Combining N-representability conditions on a budget: 11 electrons in 8 orbitals of the radical S[AsH] with its H3–S–As–H4 dihedral at 120°

The radical AsH₂S (SMILES S[AsH]), turned about its S–As bond so that the dihedral H3–S–As–H4 is 120° (from 180°). Bond lengths in Å: S–As 2.19; As–H4 1.50. We keep 11 electrons in 8 localized ROHF/def2-SVP orbitals of the doublet, and freeze the other 40. Filled in the mean field: 1 = sp(S), 2 = σ(S–As), 3 = σ(As–H4), 4 = sp(As), 5 = p(S). Half filled: 6 = p(As). Empty: 7 = σ*(S–As), 8 = σ*(As–H4).

H = Σ h_pq E_pq + ½ Σ (pq|rs)(E_pq E_rs − δ_qr E_ps), where E_pq = a_p†a_q + b_p†b_q, and a and b annihilate up and down electrons. Our bounds are for this finite model, defined by these rounded integrals, with h_pq = h_qp, (pq|rs) = (qp|rs) = (rs|pq) and all others zero. Repulsion integrals under 15 were replaced by their mean field. All energies are in millihartree.
h11 = −3701, h22 = −4084, h33 = −3476, h44 = −3370, h55 = −3458, h66 = −3146, h77 = −3254, h88 = −2854, h12 = −234, h13 = −11, h14 = 13, h16 = −24, h17 = −189, h23 = −92, h24 = −154, h25 = −36, h27 = −96, h28 = −46, h34 = −174, h35 = −35, h36 = 2, h37 = 41, h38 = −132, h45 = 19, h46 = 4, h47 = 266, h48 = −115, h56 = −5, h58 = 31, h67 = 2, h68 = −1, h78 = 51
(11|11) = 567, (11|22) = 361, (11|33) = 193, (11|44) = 182, (11|55) = 442, (11|66) = 209, (11|77) = 318, (11|88) = 194, (22|22) = 531, (22|33) = 288, (22|44) = 298, (22|55) = 388, (22|66) = 308, (22|77) = 400, (22|88) = 290, (33|33) = 578, (33|44) = 308, (33|55) = 211, (33|66) = 326, (33|77) = 288, (33|88) = 488, (44|44) = 484, (44|55) = 204, (44|66) = 378, (44|77) = 327, (44|88) = 337, (55|55) = 456, (55|66) = 227, (55|77) = 319, (55|88) = 213, (66|66) = 378, (66|77) = 307, (66|88) = 324, (77|77) = 360, (77|88) = 291, (88|88) = 462
(12|12) = 25, (15|15) = 74, (17|17) = 34, (24|24) = 17, (25|25) = 32, (27|27) = 87, (34|34) = 16, (36|36) = 20, (38|38) = 119, (46|46) = 70, (47|47) = 46, (48|48) = 43, (67|67) = 17, (68|68) = 19, (78|78) = 15
(11|16) = 31, (11|17) = −24, (11|27) = 100, (11|47) = −37, (11|56) = −40, (11|58) = −24, (11|78) = −19, (22|12) = 41, (22|17) = 45, (22|23) = 15, (22|24) = 32, (22|27) = 42, (22|37) = −20, (22|38) = 36, (22|47) = −57, (22|78) = −22, (33|17) = 25, (33|25) = 17, (33|27) = −51, (33|28) = 23, (33|34) = 30, (33|38) = −81, (33|48) = 63, (33|56) = 20, (33|58) = 18, (44|16) = −15, (44|17) = 31, (44|27) = −73, (44|38) = 63, (44|48) = −19, (44|56) = 27, (44|78) = 18, (55|12) = 23, (55|16) = 15, (55|27) = 84, (55|47) = −39, (55|56) = −35, (55|58) = −19, (55|78) = −17, (66|17) = 26, (66|27) = −52, (66|34) = 16, (66|38) = 45, (66|48) = 15, (66|56) = 25, (77|12) = 17, (77|17) = 25, (77|24) = 15, (77|38) = 39, (77|47) = −24, (88|17) = 25, (88|27) = −51, (88|28) = 16, (88|38) = −67, (88|48) = 37, (88|56) = 19, (88|58) = 17
(12|17) = 25, (12|27) = 15, (15|25) = 24, (24|47) = −25, (25|57) = 15, (27|38) = −15, (27|56) = −23, (34|48) = 22, (36|46) = 17, (36|68) = 16, (46|68) = 16

What is the best lower bound on the energy E of the lowest doublet that we can find, if the conditions that we add to P, Q and G may cost 5000 in all? The variational 2-RDM (two-electron reduced density matrix) lower bound, or bootstrap, is a semidefinite program. Its unknowns are the one- and two-body moments (expectation values), and it minimizes ⟨H⟩ under conditions that the true state meets. The moments that it finds, the minimizer, need not be those of any state. They can be taken real, and averaged over spin rotations. For an open shell, averaging over rotations makes the program smaller but the bound weaker. We start with the sum rules ⟨N⟩ = 11, ⟨E_pq N⟩ = 11⟨E_pq⟩ and ⟨S²⟩ = ¾, and with ⟨O†O⟩ ≥ 0 for every O that removes two electrons (the P condition), adds two (Q) or moves one (G).

For orbital 1, say, α1 = a1†a1, β1 = b1†b1, α1′ = 1 − α1, n1 = E11, m1 = 2 − n1, q1 = n1 − 1, S1 is its spin, and z1, s1 and d1 project on zero, single and double occupation. A configuration lists the number of electrons in each orbital. The upper bound comes from a trial state, here the lowest doublet eigenvector, at −22757.334. Its main configurations, with their weights rounded down, are 22222100 96.8%, 22022102 1.0%, 20222120 0.66%, 22221200 0.27%, 21221210 0.27%, 22202120 0.16%. Numbers are computed in floating point unless they are called proved. Proved bounds are rounded outwards. Unproved energies and gains can be off by 1 in their last digit, as we round them so that they add up. Working uses the printed numbers, an expectation value given without working uses the unrounded moments, and a 0 may be a small number rounded.

P, Q and G give −22762.015, which leaves a gap of 4.681. We show a few of the moments, rounded, in units of 10⁻⁴. We mostly pick ones that differ a lot from the trial state's, or that a test below depends on.
moment | meaning | trial state | minimizer
d7 | σ*(S–As) doubly occupied | 104 | 138
m3n7 | holes in σ(As–H4) times electrons in σ*(S–As) | 13 | 317
m3n8 | holes in σ(As–H4) times electrons in σ*(As–H4) | 450 | 530
n7n8 | electrons in σ*(S–As) times electrons in σ*(As–H4) | 11 | 386
S3·S6 | spin correlation of σ(As–H4) and p(As) | −6 | 29
S6·S7 | spin correlation of p(As) and σ*(S–As) | 0 | 51
E74² | a pair from sp(As) to σ*(S–As) | −817 | −1248
Against the trial state, the minimizer changes the terms of H that move no electrons by +7.20. Among the others, it saves most on moving a pair from sp(As) to σ*(S–As) (−1.98), then an electron from sp(As) to σ*(As–H4) (−1.77), then a pair from sp(As) to σ*(As–H4) (−1.49).

Erdahl's T1 condition is ⟨O†O + OO†⟩ ≥ 0 for any sum O of products of three annihilators. The three-body terms cancel. T2 is like T1, but for products of a creator followed by two annihilators. The negative eigenvalues of the whole T1 matrix, over spin orbitals, add up to −1075 in those units, with most weight on products of the orbitals 368 (17%), 237 (6%), 468 (6%) and 267 (5%). Those of T2 add up to −7327, led by 8†68 (4%), 8†37 (4%), 8†38 (3%) and 6†38 (2%).

To find the numbered tests, we scan thousands of simple inequalities at the minimizer, and pick a few that it breaks, favouring short ones with a large estimated gain.

(1) This tests the amplitude for moving an electron from σ(As–H4) to σ*(As–H4) with the T2 operators u = E63a8, v = E63a3 and w = E68a8, writing (u,v) for ⟨u†v + vu†⟩.
(u,u) = ⟨½ m3 + ½ n8 + ½ m3q6 − ½ m3n8 − ½ q6n8 − 2 S3·S6⟩ = ½(275) + ½(295) + ½(24) − ½(530) − ½(26) − 2(29) = −39, which is already impossible
(v,v) = ⟨½ − ½ m3 − ½ q6 + z3 + ½ m3q6⟩ = 5000 − ½(275) − ½(160) + 120 + ½(24) = 4914.5
(w,w) = ⟨½ + ½ q6 − ½ n8 + d8 − ½ q6n8⟩ = 5000 + ½(160) − ½(295) + 146 − ½(26) = 5065.5
(u,v) = ⟨−½ E83m3 − ½ E83q6 − ½ E63E86⟩ = −½(2) − ½(3) − ½(−802) = 398.5
(u,w) = ⟨½ E83n8 + ½ E63E86⟩ = ½(5) + ½(−802) = −398.5
(v,w) = ⟨½ E83²⟩ = ½(−2131) = −1065.5
For O = 16u − v + w, (O,O) = 256(−39) + 4914.5 + 5065.5 − 32(398.5) + 32(−398.5) − 2(−1065.5) = −23377, which is impossible. The trial state gives 6729.

(2) The spin of p(As) can couple to σ*(S–As) only while that holds one electron, and S6·S7 is −¾ in a singlet and ¼ in a triplet. So S6·S7 ≤ ¼ s7.
⟨¼ s7 − S6·S7⟩ = ¼(35) − 51 ≈ −42, which is impossible. The trial state gives 9.5.

(3) This tests the amplitude for moving a pair from σ(As–H4) to sp(As) with the T1 operators u = a3b3a8, v = a4b4a8 and w = a7b7a8.
(u,u) = ⟨α3β3α8 + α3′β3′α8′⟩ = ⟨½ n8 + z3 − ½ m3n8⟩ = ½(295) + 120 − ½(530) = 2.5
(v,v) = ⟨α4β4α8 + α4′β4′α8′⟩ = ⟨½ n8 + z4 − ½ m4n8⟩ = ½(295) + 63 − ½(198) = 111.5
(w,w) = ⟨α7β7α8 + α7′β7′α8′⟩ = ⟨1 − n7 − ½ n8 + d7 + ½ n7n8⟩ = 10000 − 311 − ½(295) + 138 + ½(386) = 9872.5
(u,v) = ⟨a4†b4†b3a3⟩ = ⟨½ E43²⟩ = ½(79) = 39.5
(u,w) = ⟨a7†b7†b3a3⟩ = ⟨½ E73²⟩ = ½(339) = 169.5
(v,w) = ⟨a7†b7†b4a4⟩ = ⟨½ E74²⟩ = ½(−1248) = −624
For O = 20u − 10v − w, (O,O) = 400(2.5) + 100(111.5) + 9872.5 − 400(39.5) − 40(169.5) + 20(−624) = −13037.5, which is impossible. The trial state gives 7357.

(4) W = 3 S2·S7 − 2 S6·S7 vanishes unless σ*(S–As) has an unpaired electron. If only orbital 2 has one too, W ≥ −9/4, and if only 6 has, W ≥ −½. If both have, W is ¼ in the quartet and −¼ ± ½√19 in the doublets. So, rounding down, W ≥ −(5/2) s7.
⟨(5/2) s7 + 3 S2·S7 − 2 S6·S7⟩ = (5/2)(35) + 3(−28) − 2(51) = −98.5, which is impossible. The trial state gives 23.2.

T2′ extends T2 by letting each of its two squares add its own single annihilators, on any of the same orbitals, to O. Braces limit O to some orbitals. Three sets in braces give the orbitals for each of O's three factors. Doublet or quartet limits O to that spin. We can ask that a few orbitals have a positive reduced density matrix, with only the electron numbers and spins that the other orbitals can complete. Its higher moments are new unknowns, shared with any other condition on those orbitals.
A condition's cost is its number of Lagrange multipliers: one for an equation or inequality, and r(r + 1)/2 for each spin block with r rows, which makes 6304 for P, Q and G. Its least eigenvalue is that of its matrix at the current minimizer, in the moments' units, with a row for each distinct product of operators. Its gain is the rise in the bound when we add it and solve again. A density matrix has a row for each allowed state. Higher moments are chosen to make the least eigenvalue as large as possible, even where kept conditions share them.
These are the candidates, each tried on its own. Some come from the tests. The others are of types drawn at random, with any orbitals picked from many choices for a large estimated gain, at this minimizer or at the one with another candidate added.
condition | cost | least eigenvalue | gain
(a) (1) with any coefficients | 6 | −91 | 0.122
(b) T1 on {3,4,8}{3,4,7,8}{4,6,7,8} | 685 | −74 | 1.373
(c) density matrix of {3,4,7,8} | 847 | −2.5 | 1.775
(d) T1 on {3,4,6,7,8} | 875 | −74 | 1.439
(e) T1 on {3,8}{3,4,6,8}{1,2,4,5,6,7,8} | 2511 | −79 | 1.467
(f) T1 on {2,3,4,5,6,8} | 2695 | −81 | 1.539
(g) quartet T2 on {2,3,4,7,8}†{2,4,6,7,8}{3,4,6,7,8} | 2850 | −45 | 1.159
(h) T2′ on {3,4,6,8} | 2928 | −76 | 2.002

Do the gains add? We try some pairs.
conditions | cost | sum of their gains | gain together
(a) and (d) | 881 | 1.561 | 1.439
(b) and (d) | 1560 | 2.812 | 1.439
(b) and (e) | 3196 | 2.840 | 1.705
(b) and (f) | 3380 | 2.912 | 1.710
(b) and (h) | 3613 | 3.375 | 2.048
(c) and (d) | 1722 | 3.214 | 2.210
(c) and (f) | 3542 | 3.314 | 2.317
(d) and (f) | 3570 | 2.978 | 1.714
(d) and (h) | 3803 | 3.441 | 2.056
(f) and (g) | 5545 | 2.698 | 2.377
(f) and (h) | 5623 | 3.541 | 2.350
(g) and (h) | 5778 | 3.161 | 2.423
Of these pairs, (d) and (h) overlap most, by 1.385. No pair gains much more than its parts.

These are all the combinations that fit the budget and leave no room for another candidate.
conditions | cost | sum of their gains | gain together
(a), (b), (c), (d) and (e) | 4924 | 6.176 | 2.381
(a), (b), (c) and (f) | 4233 | 4.809 | 2.338
(a), (b), (c) and (g) | 4388 | 4.429 | 2.560
(a), (b), (c) and (h) | 4466 | 5.272 | 2.653
(a), (b), (d) and (f) | 4261 | 4.473 | 1.714
(a), (b), (d) and (g) | 4416 | 4.093 | 2.074
(a), (b), (d) and (h) | 4494 | 4.936 | 2.056
(a), (c), (d) and (f) | 4423 | 4.875 | 2.340
(a), (c), (d) and (g) | 4578 | 4.495 | 2.587
(a), (c), (d) and (h) | 4656 | 5.338 | 2.653
We keep (a), (b), (c) and (h). Adding up the separate gains would have chosen (a), (b), (c), (d) and (e), and lost 0.272.

The gap is now 2.028. What is still wrong with the minimizer?
moment | meaning | trial state | minimizer
d7 | σ*(S–As) doubly occupied | 104 | 125
s6 | p(As) singly occupied | 9927 | 9847
S6·S7 | spin correlation of p(As) and σ*(S–As) | 0 | 35
E72² | a pair from σ(S–As) to σ*(S–As) | −1621 | −1684
E74² | a pair from sp(As) to σ*(S–As) | −817 | −1038
Against the trial state, the minimizer changes the terms of H that move no electrons by +5.19. Among the others, it saves most on moving a pair from sp(As) to σ*(S–As) (−1.02), then a pair from σ(S–As) to σ*(S–As) (−0.55), then an electron from σ(S–As) to σ*(S–As) (−0.51).

The negative eigenvalues of T1 add up to −266, led by 368 (11%), 267 (11%), 247 (8%) and 277 (6%). Those of T2 add up to −2195, led by 7†67 (4%), 7†27 (4%), 8†68 (3%) and 6†27 (2%).

(5) An odd number of electrons in p(As) leaves a net spin. With Y = q6 and T = S6 − 2 S7, Y + 2Tz is odd, so its square is at least 1, and averaging over rotations gives 3Y² + 4T² ≥ 3.
⟨Y²⟩ = ⟨1 − s6⟩ = 10000 − 9847 = 153
⟨T²⟩ = ⟨¾ s6 + 3 s7 − 4 S6·S7⟩ = ¾(9847) + 3(35) − 4(35) ≈ 7350
⟨3Y² + 4T² − 3⟩ = 3(153) + 4(7350) − 30000 = −141, which is impossible. The trial state gives 455.

Leaving out each addition in turn would lose 0.000, 0.002, 0.605 and 0.510. So (1) with any coefficients could now be dropped. For comparison, P, Q and G would leave 2.226 with all of T1 at a cost of 15792, or 0.074 with all of T2′ at a cost of 164856.

For the member of the multiplet with Sz = S, which S₊ annihilates, instead of the average over rotations, P, Q and G alone would cost 18200 and leave an energy gap of 2.314.

For the conditions that we kept, the Lagrange multipliers write H as a constant plus terms with nonnegative expectation values (a sum-of-squares certificate, too long to print). Rounding them and the trial state, checking in exact arithmetic and rounding the result outwards proves −22759.363 ≤ E ≤ −22757.334.
Evaluating the certificate in the trial state shows where the remaining gap is, rounded so as to add up: 0.084 in P, 0.529 in Q, 0.903 in G, 0.013 in T1 on {3,4,8}{3,4,7,8}{4,6,7,8}, 0.223 in the density matrix of {3,4,7,8} and 0.276 in T2′ on {3,4,6,8}. The other condition has under 0.001.